A triangle in the magnetic field B = 1.2

The vertices are (0, 0), (6, 2) and (1, 6). Bound the lowest eigenvalue λ₁ of the continuum (−i∇ − A)², with curl A = B and hard walls.

Bounds, including that on |A|, are rounded outwards (lower ones down, upper ones up). Percentages come from the printed bounds.

The flux is 1.2×17/2π = 3.25 quanta. Take A = B(−0.5y + 1.3, 0.5x − 1.2).

corner | A/B | squared
(0, 0) | (1.3, −1.2) | 3.13
(6, 2) | (0.3, 1.8) | 3.33
(1, 6) | (−1.7, −0.7) | 3.38

So |A| ≤ 1.84B, and by the triangle inequality no √λₙ moves faster than 1.84 per unit of B. If the bound so carried for level n exceeds Ritz value n − 1, Lehmann–Goerisch restores tight lower bounds below n. Each step thus spends at least one level. At B = 0, where Lehmann–Goerisch starts the chain from Liu's bound on a higher level, 1.3420 ≤ λ₁ ≤ 1.3421. Each row carries one bound to the next field, checks it against the Ritz value below it, and encloses λ₁ there.

at the old B | new B | carried bound | Ritz | λ₁
λ₃₁ ≥ 28.20 | 0.02 | (√28.20 − 0.0368)² ≥ 27.81 | λ₃₀ ≤ 27.47 | 1.342 to 1.343
λ₃₀ ≥ 27.28 | 0.05 | (√27.28 − 0.0552)² ≥ 26.70 | λ₂₉ ≤ 26.48 | 1.342 to 1.343
λ₂₉ ≥ 26.25 | 0.07 | (√26.25 − 0.0368)² ≥ 25.87 | λ₂₈ ≤ 25.73 | 1.343 to 1.344
λ₂₇ ≥ 25.29 | 0.16 | (√25.29 − 0.1656)² ≥ 23.65 | λ₂₆ ≤ 23.41 | 1.348 to 1.349
λ₂₅ ≥ 23.17 | 0.2 | (√23.17 − 0.0736)² ≥ 22.46 | λ₂₄ ≤ 22.27 | 1.351 to 1.352
λ₂₃ ≥ 21.85 | 0.24 | (√21.85 − 0.0736)² ≥ 21.16 | λ₂₂ ≤ 21.04 | 1.355 to 1.356
λ₂₂ ≥ 20.93 | 0.29 | (√20.93 − 0.092)² ≥ 20.09 | λ₂₁ ≤ 19.85 | 1.361 to 1.362
λ₂₁ ≥ 19.82 | 0.37 | (√19.82 − 0.1472)² ≥ 18.53 | λ₂₀ ≤ 18.42 | 1.374 to 1.375
λ₂₀ ≥ 18.37 | 0.41 | (√18.37 − 0.0736)² ≥ 17.74 | λ₁₉ ≤ 17.62 | 1.381 to 1.382
λ₁₈ ≥ 17.29 | 0.43 | (√17.29 − 0.0368)² ≥ 16.98 | λ₁₇ ≤ 16.87 | 1.385 to 1.386
λ₁₇ ≥ 16.83 | 0.46 | (√16.83 − 0.0552)² ≥ 16.38 | λ₁₆ ≤ 16.30 | 1.391 to 1.392
λ₁₆ ≥ 16.27 | 0.56 | (√16.27 − 0.184)² ≥ 14.81 | λ₁₅ ≤ 14.70 | 1.414 to 1.415
λ₁₅ ≥ 14.68 | 0.69 | (√14.68 − 0.2392)² ≥ 12.90 | λ₁₄ ≤ 12.80 | 1.452 to 1.453
λ₁₁ ≥ 12.12 | 0.83 | (√12.12 − 0.2576)² ≥ 10.39 | λ₁₀ ≤ 10.26 | 1.500 to 1.501
λ₁₀ ≥ 10.25 | 0.95 | (√10.25 − 0.2208)² ≥ 8.884 | λ₉ ≤ 8.828 | 1.548 to 1.549
λ₉ ≥ 8.826 | 0.98 | (√8.826 − 0.0552)² ≥ 8.501 | λ₈ ≤ 8.373 | 1.561 to 1.562
λ₇ ≥ 8.305 | 1.15 | (√8.305 − 0.3128)² ≥ 6.599 | λ₆ ≤ 6.520 | 1.641 to 1.642
λ₆ ≥ 6.518 | 1.2 | (√6.518 − 0.092)² ≥ 6.056 | λ₅ ≤ 5.545 | 1.66738 to 1.66739

After 18 steps with 841 quintic functions (3.4 s), 1.66738 ≤ λ₁ ≤ 1.66739, a width of 0.0031% of the magnetic shift, which is about 1.66739 − 1.3420 = 0.32539. Also 2.615 ≤ λ₂ ≤ 2.616 and 3.676 ≤ λ₃ ≤ 3.677. The Landau bound λ₁ ≥ B reaches 72% of λ₁, and the diamagnetic bound, which is the field-free 1.3420, reaches 80%. Uncertified, the field-free state has the position covariance C ≈ [0.530, −0.009; −0.009, 0.504], so its shift B² det C/tr C ≈ 0.372 in the best linear gauge is 1.14 times the true one.